Barta's rule for spinless fermions on a triangular prism

The bonds ⟨ij⟩ are 1–2, 1–3, 1–4, 2–3, 2–5, 3–6, 4–5, 4–6, 5–6. N fermions have H = Σ [V nᵢnⱼ − t(cᵢ†cⱼ + cⱼ†cᵢ)]. Does Barta's rule, that E₀ ≥ min Hψ/ψ for positive ψ, apply to the lowest level E₀ of the sector named? Enclose that level.
  (a) N = 3; t = −2; V = 3; even under the site swap (1 4)(2 5)(3 6) and even under the site swap (1 4)(2 6)(3 5)
  (b) N = 3; t = 1; V = −1; odd under the site swap (1 4)(2 5)(3 6) and even under the site swap (1 4)(2 6)(3 5)
  (c) N = 3; t = 2 on 1–4, 2–5, 3–6 and 1 elsewhere; V = −1; even under the site swap (1 4)(2 5)(3 6) and odd under the site swap (1 4)(2 6)(3 5)

Bounds are rounded outwards (lower ones down, upper ones up). Percentages come from the rounded numbers as printed.

(a) Label each site by its occupation, and order the creation operators by site. A symmetry relabels them, and reordering gives a sign. The amplitudes (with their weights) are ψ₁ on 110100 (4), ψ₂ on 110010 (4), ψ₃ on 110001 (4), ψ₄ on 011010 (4). Configurations unrelated to these vanish in this sector. The weight w counts the configurations that share an amplitude, up to a sign. H is symmetric for the squared norm Σ wψ², and ⟨H⟩ = Σ wψ(Hψ)/Σ wψ². Now
  (Hψ)₁ = 6ψ₁ + 2ψ₂ + 2ψ₃
  (Hψ)₂ = 2ψ₁ + 4ψ₂ + 4ψ₃ − 2ψ₄
  (Hψ)₃ = 2ψ₁ + 4ψ₂ + ψ₃ + 2ψ₄
  (Hψ)₄ = −2ψ₂ + 2ψ₃ + 2ψ₄
The rule needs every off-diagonal element of H to be negative or zero. Around ψ₂ → ψ₁ → ψ₃ → ψ₂ the elements are 2, 2, 4. An odd number are positive, and changing the signs of amplitudes keeps the elements' product. So they cannot all be made negative, and the rule does not apply.

For an upper bound, ψ = (−1, −7, 10, −6) has Hψ = (0, 22, −32, 22) and ⟨H⟩ = (−616 − 1280 − 528)/(4 + 196 + 400 + 144) = −101/31 ≤ −3.2580. Yet (3, 1, 3, 1) goes to (26, 20, 15, 6), from which the rule would give the false E₀ ≥ 5.

Making every off-diagonal element negative can only lower E₀, as replacing ψ by |ψ| shows, and then the rule holds. That matrix maps (3, 6, 8, 5) to (−10, −24, −32, −18), so E₀ ≥ −4. Completing squares keeps the signs:
  ⟨ψ|H + 10/3|ψ⟩ = (1/3)(−3ψ₂ + 3ψ₃ + 8ψ₄)² + (4/21)(14ψ₁ + 3ψ₂ + 3ψ₃)² + (11/987)(47ψ₂ + 33ψ₃)² + (68/141)ψ₃² ≥ 0,
so E₀ ≥ −10/3.

Hence −3.3334 ≤ E₀ ≤ −3.2580, a gap of 1.2% of the trial energy's depth below the best unsymmetrized configuration (at 3). Numerically (uncertified) E₀ ≈ −3.2705, so the lower bound has 83% of the slack.

(b) The amplitudes (with their weights) are ψ₁ on 111000 (2), ψ₂ on 110100 (4), ψ₃ on 110010 (4), ψ₄ on 110001 (4), ψ₅ on 100011 (2), ψ₆ on 011010 (4). Now
  (Hψ)₁ = −3ψ₁ − 2ψ₄ + ψ₅
  (Hψ)₂ = −2ψ₂ − ψ₃ − ψ₄ − ψ₅
  (Hψ)₃ = −ψ₂ − 3ψ₃ + ψ₆
  (Hψ)₄ = −ψ₁ − ψ₂ − ψ₅ + ψ₆
  (Hψ)₅ = ψ₁ − 2ψ₂ − 2ψ₄ − ψ₅ + 2ψ₆
  (Hψ)₆ = ψ₃ + ψ₄ + ψ₅ − 4ψ₆
Around ψ₄ → ψ₁ → ψ₅ → ψ₄ the elements are −1, 1, −2, so again the rule does not apply.

For an upper bound, ψ = (0, −5, −5, −4, −8, 10) has Hψ = (0, 27, 30, 23, 46, −57) and ⟨H⟩ = (−540 − 600 − 368 − 736 − 2280)/(100 + 100 + 64 + 128 + 400) = −377/66 ≤ −5.7121. Yet (1, 3, 1, 1, 2, 3) goes to (−3, −10, −3, −3, −3, −8), from which the rule would give the false E₀ ≥ −10/3.

With its off-diagonal elements made negative, H maps (8, 6, 6, 6, 11, 11) to (−47, −35, −35, −36, −65, −67), so E₀ ≥ −67/11 ≥ −6.0910. Better,
  ⟨ψ|H + 6|ψ⟩ = (2/3)(3ψ₁ − 2ψ₄ + ψ₅)² + (4/3)(−ψ₂ + 3ψ₃ + ψ₆)² + (4/15)(ψ₂ + 3ψ₄ + 3ψ₅ + 5ψ₆)² + (8/5)(3ψ₂ − ψ₄ − ψ₅)² + (1/3)(−5ψ₄ + 4ψ₅)² + 9ψ₄² ≥ 0,
so E₀ ≥ −6.

Hence −6 ≤ E₀ ≤ −5.7121, a gap of 11% of the trial energy's depth below the best unsymmetrized configuration (at −3). Numerically E₀ ≈ −5.7177, so the lower bound has 98% of the slack.

(c) Now
  (Hψ)₁ = −3ψ₁ − 4ψ₄ − 2ψ₅
  (Hψ)₂ = ψ₂ − ψ₃ − ψ₄ + ψ₅
  (Hψ)₃ = −ψ₂ + ψ₆
  (Hψ)₄ = −2ψ₁ − ψ₂ − 3ψ₄ − 2ψ₅ + ψ₆
  (Hψ)₅ = −2ψ₁ + 2ψ₂ − 4ψ₄ − ψ₅ − 2ψ₆
  (Hψ)₆ = ψ₃ + ψ₄ − ψ₅ − ψ₆
Around ψ₄ → ψ₂ → ψ₅ → ψ₄ the elements are −1, 1, −4, so again the rule does not apply.

For an upper bound, ψ = (4, 0, 0, 3, 3, 0) has Hψ = (−30, 0, 0, −23, −23, 0) and ⟨H⟩ = (−240 − 276 − 138)/(32 + 36 + 18) = −327/43 ≤ −7.6046.

With its off-diagonal elements made negative, H maps (12, 3, 1, 10, 11, 4) to (−98, −19, −7, −83, −89, −26), so E₀ ≥ −83/10 = −8.3. Better,
  ⟨ψ|H + 8|ψ⟩ = (2/5)(5ψ₁ − 4ψ₄ − 2ψ₅)² + (1/2)(−ψ₂ + 8ψ₃ + ψ₆)² + (4/85)(−5ψ₂ + 17ψ₄ − 14ψ₅ + 5ψ₆)² + (2/51)(2ψ₂ + 9ψ₅ − 2ψ₆)² + (1/942)(11ψ₂ + 157ψ₆)² + (5344/157)ψ₂² ≥ 0,
so E₀ ≥ −8.

Hence −8 ≤ E₀ ≤ −7.6046, a gap of 8.6% of the trial energy's depth below the best unsymmetrized configuration (at −3). Numerically E₀ ≈ −7.6056, so the lower bound has over 99% of the slack.